Proving the ground-state spin of an eight-site piece of the triangular lattice as a hopping varies

The sites, with one orbital each, lie on a triangular grid:

 1   2   3
   4       5
 6   7   8

The 10 nearest-neighbour bonds are 1–2–3, 6–7–8, 1–4, 2–4, 3–5, 4–6, 4–7 and 5–8. The Hamiltonian is H = −t Σ hᵢⱼ + U Σ nᵢ↑nᵢ↓, where hᵢⱼ = Σσ (c†ᵢσ cⱼσ + h.c.) hops along a bond. Here t = −1 and U = 6, so energies are in units of |t|.

Let H(λ) be this Hamiltonian with the hopping on 1–4 and 4–6 multiplied by λ. E(S) is the finite model's lowest energy with four electrons and total spin S. Which spin is lowest at each point of 0.2 ≤ λ ≤ 2.4?

Lower bounds are rounded down, intervals where the spin is proved are rounded inwards, and those that contain a crossing outwards. Percentages come from the printed intervals.

Values on a grid prove nothing in between, but each E is a minimum of functions linear in λ, and so is concave. It therefore lies above the chord through any two lower bounds, between their points, and below the straight line ⟨H(λ)⟩ of any one trial state, whose slope is that state's hopping energy on the scaled bonds per unit λ. The lower bounds below come from verified Cholesky factorizations (the numbers of multiplets are 336 for S = 0 and 378 for S = 1; 0.8 s in all), and the lines from the lowest state at each point, rounded upwards.

λ | E(0) ≥ | line above E(0) | E(1) ≥ | line above E(1) | other spins ≥
0.2 | −5.4651 | −5.5519 + 0.4347λ | −5.4215 | −5.6089 + 0.938λ | −4.8572
0.4 | −5.4024 | −5.4722 + 0.1749λ | −5.3020 | −5.0297 − 0.6805λ | −5.0138
0.5 | −5.3935 | −5.3909 − 0.005λ | −5.3927 | −4.8998 − 0.9855λ | −5.0972
1 | −5.6709 | −4.6363 − 1.0344λ | −5.9313 | −4.7858 − 1.1454λ | −5.5605
1.6 | −6.5967 | −3.2291 − 2.1046λ | −6.6545 | −4.6299 − 1.2653λ | −6.1985
1.67 | −6.7468 | −3.1012 − 2.1829λ | −6.7438 | −4.5905 − 1.2893λ | −6.2775
1.8 | −7.0378 | −2.9239 − 2.2854λ | −6.9184 | −4.3173 − 1.4449λ | −6.4264
2.4 | −8.4862 | −2.4744 − 2.5048λ | −8.3117 | −2.1946 − 2.5487λ | −7.1432

The lines above E(0) from λ = 1.8 and 2.4 meet at λ ≈ 2.04877, at a height of −7.6062. The nearest rival chord, under E(1), is at −7.4961 there and clears both ends too, so S = 0 on that whole interval. Between λ = 1.67 and 1.6, the chord under E(1) minus the line −3.1012 − 2.1829λ above E(0) goes from 0.002843 to −0.06066, which gives S = 0 from 1.67 down to 1.6669. Between λ = 1 and 0.5, the chord under E(0) minus the line −4.7858 − 1.1454λ above E(1) goes from 0.2603 to −0.0350, which gives S = 1 from 1 down to 0.560. The points were chosen one at a time, each near the middle of a long stretch that was still open. Using every interval's chords and the lines from its two ends, they decide this much:

point added | proved | share of the range left open
0.2 and 2.4 | S = 0 on (0.2, 0.22) and (2.26, 2.4) | 93%
1 | S = 0 on (0.2, 0.24) and (2.19, 2.4); S = 1 on (0.71, 1.3) | 62%
1.8 | S = 0 on (0.2, 0.24) and (1.69, 2.4); S = 1 on (0.71, 1.46) | 32%
0.5 | S = 0 on (0.2, 0.328), (0.494, 0.5) and (1.687, 2.4); S = 1 on (0.503, 1.462) | 18%
1.6 | S = 0 on (0.2, 0.328), (0.494, 0.5) and (1.674, 2.4); S = 1 on (0.503, 1.661) | 8.3%
0.4 | S = 0 on (0.2, 0.5) and (1.674, 2.4); S = 1 on (0.503, 1.661) | 0.73%
1.67 | S = 0 on (0.2, 0.5006) and (1.6669, 2.4); S = 1 on (0.5023, 1.6662) | 0.11%

The singlet and the triplet cross somewhere in 0.5006 ≤ λ ≤ 0.5023. At λ = 0.5 their lines' slopes are −0.005 and −0.9855, so raising λ favours the triplet. The triplet and the singlet cross somewhere in 1.6662 ≤ λ ≤ 1.6669. At λ = 1.67 their lines' slopes are −1.2893 and −2.1829, so raising λ favours the singlet.